Ground-state phase diagram of the Ising model on the garnet lattice

The infinite garnet lattice has sites (0,2,−3), (−1,0,−2), (3,0,−2), (0,−2,−1), (2,−3,0), (−2,−1,0), (2,1,0), (−2,3,0), (0,2,1), (−3,0,2), (1,0,2), (0,−2,3), repeated with periods (4,4,4), (4,−4,4) and (−4,4,4), with metric R² = x² + y² + z². Each site has a spin σ = ±1, and H = Σ J σᵢσⱼ + Σ Y σᵢσⱼσₖσₗ, counting each pair once, with couplings labelled by symmetry class. Y acts on every image of the tetrahedron (−2,−1,0), (2,1,0), (0,2,1), (1,0,2) (4 per site).

class | R² | example | pairs per site
1 | 6 | (2,1,0) to (0,2,1) | 2
2 | 14 | (−2,−1,0) to (0,2,1) | 4

Bound the ground-state energy per site, E₀, for all real J₁, J₂ and Y.

With spatial averages C = ⟨σᵢσⱼ⟩ and U = ⟨σᵢσⱼσₖσₗ⟩, the energy per site is E = 2J₁C₁ + 4J₂C₂ + 4YU. An inequality that holds in every state of a small cluster can be averaged over all the cluster's symmetry images. That makes it a linear constraint on these moments in any configuration, periodic or not. Below, a, b, c, … are the values on a cluster's sites, in order, and brackets give the classes of their pairs.

On the triangle a (−2,−1,0), b (0,2,1), c (1,0,2) [bc in class 1; ab, ac in 2], ⟨(b+c−a)²⟩ = 3 + 2C₁ − 4C₂ ≥ 1, as the sum is odd, so L₁ = 1 + C₁ − 2C₂ ≥ 0.
On the sites of L₁, (a+b+c)² ≥ 1 gives L₂ = 1 + C₁ + 2C₂ ≥ 0.
On the equilateral triangle a (2,1,0), b (0,2,1), c (1,0,2) [all pairs in class 1], (a+b+c)² ≥ 1 gives L₃ = 1 + 3C₁ ≥ 0.
On the tetrahedron a (−2,−1,0), b (2,1,0), c (0,2,1), d (1,0,2), add these lines, whose means follow the arrows:
  −bc → −C₁
  −ad → −C₂
  abcd → U
Over 2⁴ states the least sum is −1, so L₄ = 1 − C₁ − C₂ + U ≥ 0.
On the sites of L₄, add:
  −bc → −C₁
  ad → C₂
  −abcd → −U
Over 2⁴ states the least sum is −1, so L₅ = 1 − C₁ + C₂ − U ≥ 0.
On a (−1,0,−2), b (−2,−1,0), c (2,1,0), d (0,2,1), e (1,0,2), add:
  ab − ce → 0, in class 1
  −(ac + ad + bd + be) → −4C₂
  acde + bcde → 2U
Over 2⁵ states the least sum is −2, so L₆ = 1 − 2C₂ + U ≥ 0.
On the sites of L₆, add:
  ab − ce → 0, in class 1
  ac + ad + bd + be → 4C₂
  −(acde + bcde) → −2U
Over 2⁵ states the least sum is −2, so L₇ = 1 + 2C₂ − U ≥ 0.
On the sites of L₆, add:
  ab → C₁
  −(acde + bcde) → −2U
Over 2⁵ states the least sum is −1, so L₈ = 1 + C₁ − 2U ≥ 0.
On the sites of L₆, add:
  ab → C₁
  acde + bcde → 2U
Over 2⁵ states the least sum is −1, so L₉ = 1 + C₁ + 2U ≥ 0.
On the octahedron a (−1,0,−2), b (0,−2,−1), c (−2,−1,0), d (2,1,0), e (0,2,1), f (1,0,2), add:
  −(ad + ae + bd + bf + ce + cf) → −6C₂
  2(abcd + abce + abcf + adef + bdef + cdef) → 12U
Over 2⁶ states the least sum is −6, so L₁₀ = 1 − C₂ + 2U ≥ 0.
On the sites of L₁₀, add:
  ad + ae + bd + bf + ce + cf → 6C₂
  −2(abcd + abce + abcf + adef + bdef + cdef) → −12U
Over 2⁶ states the least sum is −6, so L₁₁ = 1 + C₂ − 2U ≥ 0.

These enclose a polytope with 8 vertices. As E is linear, its least value at a vertex bounds E₀ from below.

vertex | k with Lₖ = 0 | C₁ | C₂ | U | E
I | 1, 4, 5, 6, 8, 11 | 1 | 1 | 1 | 2J₁ + 4J₂ + 4Y
II | 2, 4, 5, 7, 9, 10 | 1 | −1 | −1 | 2J₁ − 4J₂ − 4Y
III | 4, 6, 10 | 1/3 | 1/3 | −1/3 | (2J₁ + 4J₂ − 4Y)/3
IV | 5, 7, 11 | 1/3 | −1/3 | 1/3 | (2J₁ − 4J₂ + 4Y)/3
V | 1, 3, 8 | −1/3 | 1/3 | 1/3 | (4J₂ + 4Y − 2J₁)/3
VI | 1, 3, 6, 9, 10 | −1/3 | 1/3 | −1/3 | (4J₂ − 2J₁ − 4Y)/3
VII | 2, 3, 7, 8, 11 | −1/3 | −1/3 | 1/3 | (4Y − 2J₁ − 4J₂)/3
VIII | 2, 3, 9 | −1/3 | −1/3 | −1/3 | (−2J₁ − 4J₂ − 4Y)/3

Periodic structures realize these:
I: σ = +1 everywhere.
II: σ = −1 only at (−1,0,−2), (0,−2,−1), (−2,−1,0), (2,5,0), (5,0,2), (0,2,5), with periods (4,4,4), (4,−4,4), (−4,4,4) (12-site cell).
III: σ = +1 only where y ≡ 1 mod 4 (12-site cell).
IV: σ = −1 only where x + z ≡ 5, 7 mod 8 (12-site cell).
V: σ = −1 only where 3x + z ≡ 2, 5, 7 mod 8 (12-site cell).
VI: σ = −1 only at (−1,0,−2), (−2,3,0), (2,5,0), (0,2,1), (5,0,2), (0,−2,3), with periods (4,4,4), (4,−4,4), (−4,4,4) (12-site cell).
VII: σ = −1 only where z ≡ 2, 3 mod 4 (12-site cell).
VIII: σ = +1 only where x ≡ 1 mod 2 (12-site cell).

As all 8 are realized, the bound is always exact. A realized vertex is a ground state wherever no adjacent vertex (in brackets) is lower, for example:
II: J₂ + Y ≥ 0 (I), 4J₂ + 2Y ≥ J₁ (III), 2J₂ + 4Y ≥ J₁ (IV), 2J₂ + Y ≥ J₁ (VI), J₂ + 2Y ≥ J₁ (VII), J₂ + Y ≥ J₁ (VIII).
III: J₁ + 2J₂ + 4Y ≥ 0 (I), J₁ ≥ 4J₂ + 2Y (II), J₁ ≤ 0 (VI).
IV: J₁ + 4J₂ + 2Y ≥ 0 (I), J₁ ≥ 2J₂ + 4Y (II), J₁ ≤ 0 (VII).
V: J₁ + J₂ + Y ≥ 0 (I), Y ≤ 0 (VI), J₂ ≤ 0 (VII).
VI: J₁ + J₂ + 2Y ≥ 0 (I), J₁ ≥ 2J₂ + Y (II), J₁ ≥ 0 (III), Y ≥ 0 (V), J₂ ≤ 0 (VIII).
VII: J₁ + 2J₂ + Y ≥ 0 (I), J₁ ≥ J₂ + 2Y (II), J₁ ≥ 0 (IV), J₂ ≥ 0 (V), Y ≤ 0 (VIII).
VIII: J₁ ≥ J₂ + Y (II), J₂ ≥ 0 (VI), Y ≥ 0 (VII).

The last table starts from the box in which each moment has its own range, and admits the Lₖ by cluster size. It counts the region's vertices and those that a structure realizes. The searches whose results were kept took 1 s.

inequalities | vertices | realized | relative volume
none | 8 | 2 | 7.36
up to 3 sites | 8 | 2 | 3.27
up to 4 sites | 6 | 2 | 1.64
up to 5 sites | 8 | 6 | 1.05
up to 6 sites | 8 | 8 | 1.00